51 electrons in a three-dimensional parabolic dot

N = 51 electrons have H = Σ½(pᵢ² + rᵢ²) + ΣV(rᵢⱼ) on ℝ³, in oscillator units, with V = 0.5/r for each of 1275 pair distances r. This is Hooke's atom with ω = 4 in atomic units. E is the ground-state energy.

Bounds are rounded outwards (lower ones down, upper ones up), and the constants in the tangent bound in the safe direction. Gaps come from the printed numbers.

Filling shells gives 2 × 1.5 + 6 × 2.5 + 12 × 3.5 + 20 × 4.5 + 11 × 5.5 = 210.5 for V = 0, of which 209 is internal. Keeping fractions x of the internal kinetic energy and y of the trap leaves 209√(xy).

Tangent: convexity in r² gives 1/r ≥ 3/(2 × 3.55) − r²/(2 × 3.55³). Over 1275 pairs that uses 51 × 0.5/3.55³ ≤ 0.569975 of the trap, so E ≥ 1.5 + 209√0.430025 + 956.25/3.55, at least 407.92.

Pairs: give them 0.05 of the kinetic energy and 0.59 of the trap, as 0.1p²/51 + 0.59r²/102 + 0.5/r each. Its levels are certified to be at least 0.2195 if even and 0.2199 if odd, and the Young diagram [2²⁵,1] allows the most even pairs, (1275 − 600)/2 = 337.5. So E ≥ 1.5 + 209√(0.95 × 0.41) + 337.5 × 0.2195 + 937.5 × 0.2199 ≥ 412.17. Giving them everything, as Hall and Post do, yields 379.49.

Onsager: centre a countercharge 51 on the centre of mass, ρ = 0, filling a ball of radius 3.45. Its potential is at least 76.5(1 − ρ²/35.7075)/3.45, and its self-energy is 1560.6/3.45. Spreading each electron in a ball of radius 3.45/∛51 costs at most 0.9∛51/3.45. As field energy is positive, ΣV + 0.62099 × ½Σρᵢ² ≥ 0.5 × (678.522 − 49.338) up to rounding, so E ≥ 1.5 + 209√0.37901 + 314.592, at least 444.76.

From above, average the C(30, 11) determinants of least quanta at internal frequency Ω. By relative quanta q, with 1/r in units of √(Ω/2π):
q | pairs | ⟨1/r⟩ | product
0 | 266079/3712 | 2 | 143.362
1 | 83295/232 | 4/3 | 478.707
2 | 31947/232 | 7/6 | 160.653
3 | 346935/928 | 1 | 373.852
4 | 176145/1856 | 11/12 | 86.997
5 | 82509/464 | 5/6 | 148.184
6 | 1701/58 | 25/32 | 22.912
7 | 27027/928 | 35/48 | 21.236
8 | 5775/3712 | 133/192 | 1.078
The sum is 1436.981, so the energy is 1.5 + 104.5(Ω + 1/Ω) + 286.636√Ω, and Ω = 0.6 gives E ≤ 460.40.

Relative to the shift 460.40 − 210.5, the gaps are 21% for the tangent, 19% for pairs and 6.3% for Onsager, so 444.76 ≤ E ≤ 460.40.

For other N:
N | free | tangent point | tangent bound | radius | Onsager | Ω | upper
25 | 82.5 | 3 | 135.85 | 2.95 | 143.70 | 0.69 | 150.15
50 | 205 | 3.55 | 395.47 | 3.45 | 430.83 | 0.6 | 446.11
52 | 216 | 3.6 | 420.47 | 3.45 | 458.79 | 0.6 | 474.84
102 | 523 | 4.25 | 1212.62 | 4.15 | 1357.07 | 0.51 | 1393.45